A moment bootstrap for the extended Hubbard model on the triangular lattice at n = 1

Spin-½ electrons move on an infinite two-dimensional lattice. The bond vectors, in the lattice basis, are (1,0), (0,1), (1,1). Each site has six bonds.

  H = Σ_bonds [−t T_ij + V q_i q_j] + Σ_sites (U/2) q_i²,

with T_ij = Σ_σ (c†_iσ c_jσ + h.c.) and q_i = n_i − 1. Here t = 1, V = 0.5 and U = 6. There is n = 1 electron per site, and e is the ground-state energy per site. Which families of operators raise the lower bound on e most?

Bounds on e are rounded outwards (lower ones down, upper ones up). Gaps and percentages come from the rounded bounds.

For any operators O_a, the matrix ⟨O_a† O_b⟩ is positive semidefinite. The expectation values (moments) of a ground state averaged over the symmetries of H obey this. So the least energy of all symmetric moments that do, and that have the given density, is a lower bound, which a sum of squares certifies. Sites are named by position, so 10 is the site at (1,0). The equation of motion
  [c↑(11), H] = −[c↑(00) + c↑(01) + c↑(10) + c↑(12) + c↑(21) + c↑(22)] + 6(n↓(11) − ½) c↑(11) + 0.5 [q(00) + q(01) + q(10) + q(12) + q(21) + q(22)] c↑(11)
suggests which O to try.

Positive density matrices on single bonds, kept throughout, give e ≥ −5.2967. At that optimum the amplitudes g = ⟨c†_i↑ c_j↑⟩ around a site have Σg² = 6 × 0.4961² ≈ 1.477, above Pauli's limit ⟨n↑⟩(1 − ⟨n↑⟩) = 0.500 × 0.500 ≈ 0.250. Operators are taken from windows: those of radius 0 to 2, counted in bonds, around the site 00 hold 1, 7 and 19 sites. Taking as O every c_i and c†_i in the largest window gives −2.0536. That optimum has Σg² = 6 × 0.175² ≈ 0.184. The site is empty, spin up, spin down or doubly occupied with probabilities 0.016, 0.484, 0.484 and 0.016, for which Cauchy–Schwarz allows 0.484(√0.016 + √0.016)² ≈ 0.031, so no state has these moments. Adding b_iσ = (2n_i,−σ − 1)c_iσ gives −1.4917. With windows of radius 0, 1 and 2 this bound is −5.2967, −1.8118 and −1.4917.

Upper bounds come from trial states. Uncorrelated sites, filled at random so as to minimize just the on-site terms, have energy 0. A Hartree–Fock state in a quadrupled cell (local spins up to 0.36, hardly any net spin) gives e ≤ −0.7000. Separate strips holding 5/6 of the bonds, in matrix-product states of bond dimension 120, give e ≤ −0.6915. A gap is the distance from a lower bound to −0.7000, relative to the energy 0.7000 gained over the uncorrelated sites.

Each round now tries every remaining family and keeps the best. One-site operators fill the window of radius 2, and the others that of radius 1, which has 12 bonds. Here a pair i, j is a bond; a triple i, j, k is any three connected sites; l is two bonds from i; S is the spin. Adjoints and all spin components are included. The 4-site ρ is the density matrix of the sites 00 01 10 11. A ground state also has ⟨[H, O]⟩ = 0, which is tried for number-conserving O of low degree whose equation needs no new moments. Each entry is the rise of the rounded lower bound, in percent of the distance 0.7917 from −1.4917 to the upper bound, and 0 stands for anything under 0.05.
family | new moments at first | round 1 | round 2 | round 3 | round 4
{n_i, n_i², S_i, c†_i c_j} | 77 | 28.1 | 2.4 | 0.6 | 0
{c_i c_i, c_i c_j} | 30 | 0 | 2.5 | 0 | 0
q_i c_j | 54 | 36.4 | kept | kept | kept
S_i c_j | 64 | 15.6 | 8.5 | kept | kept
c†_i c_j c_j | 55 | 0.5 | 2.6 | 0.9 | 0.8
S_i S_j | 16 | 0 | 0 | 0 | 0
q_i q_j | 9 | 0 | 0 | 0 | 0
S_i b_j | 64 | 18.4 | 3.7 | 1.7 | 1.1
c†_i c_j c_k | 498 | 0.3 | 5.0 | 2.9 | kept
c†_i c_l | 24 | 0 | 0 | 0 | 0
c_i c_l | 15 | 0 | 0 | 0 | 0
S_i S_l | 14 | 0 | 0 | 0 | 0
4-site ρ | 261 | 28.6 | 0.9 | 0.5 | 0.1
⟨[H, O]⟩ = 0 | 0 | no equations | no equations | no equations | 0.2
Once q_i c_j is in, the gain from c†_i c_j c_k grows from 0.3% to 5.0%. Once q_i c_j is in, the gain from {c_i c_i, c_i c_j} grows from 0% to 2.5%. Most of what 4-site ρ offered in round 1 is also supplied by q_i c_j. Most of what {n_i, n_i², S_i, c†_i c_j} offered in round 1 is also supplied by q_i c_j.

In the ladder each row adds to those above it. The last columns are some uncertified means at one optimum. Sums and limits use their unrounded values.
added | moments | largest matrix | seconds for this solve alone | lower bound | gap | q_i² | T_ij | q_i q_j | S_i·S_j | Σg² | its Cauchy–Schwarz limit
bonds only | 10 | 4 | <0.1 | −5.2967 | 657% | 0.438 | 1.985 | −0.438 | −0.422 | 1.477 | 0.246
c_i | 17 | 19 | <0.1 | −2.0536 | 193% | 0.032 | 0.700 | −0.032 | −0.726 | 0.184 | 0.031
b_i | 31 | 38 | <0.1 | −1.4917 | 113% | 0.320 | 0.657 | −0.320 | −0.246 | 0.162 | 0.218
q_i c_j | 85 | 62 | 0.1 | −1.2039 | 72% | 0.210 | 0.585 | −0.052 | −0.328 | 0.128 | 0.166
S_i c_j | 166 | 86 | 0.3 | −1.1369 | 62% | 0.246 | 0.598 | −0.054 | −0.103 | 0.134 | 0.186
c†_i c_j c_k | 696 | 212 | 11 | −1.1140 | 59% | 0.244 | 0.593 | −0.044 | −0.094 | 0.132 | 0.184
S_i b_j | 961 | 236 | 20 | −1.1055 | 58% | 0.252 | 0.598 | −0.045 | −0.090 | 0.134 | 0.188
all the others at once | 1370 | 260 | 33 | −1.0967 | 57% | 0.266 | 0.608 | −0.047 | −0.086 | 0.139 | 0.195
A spin with six neighbours has Σ_j S_i·S_j ≥ −2. In the row 'q_i c_j', a site holds a spin with probability 0.790, which allows −1.580, yet the sum is −1.967. The later rows respect this to 0.01.

From the bound −1.1055 after round 4, leaving out c_i costs 0.2595; q_i c_j costs 0.1584; b_i costs 0.1010; S_i c_j costs 0.0381; c†_i c_j c_k costs 0.0176; S_i b_j costs 0.0085.

The gap 0.3967 of the best bound splits among the terms of H by the difference of their uncertified means:
term | coefficient per site | mean in the bound | in the best trial state | part of the gap
q_i² | 3 | 0.2660 | 0.2377 | −0.085
T_ij | −3 | 0.6080 | 0.4543 | 0.461
q_i q_j | 1.5 | −0.0471 | −0.0334 | 0.021

Result: −1.0967 ≤ e ≤ −0.7000, a gap of 57%.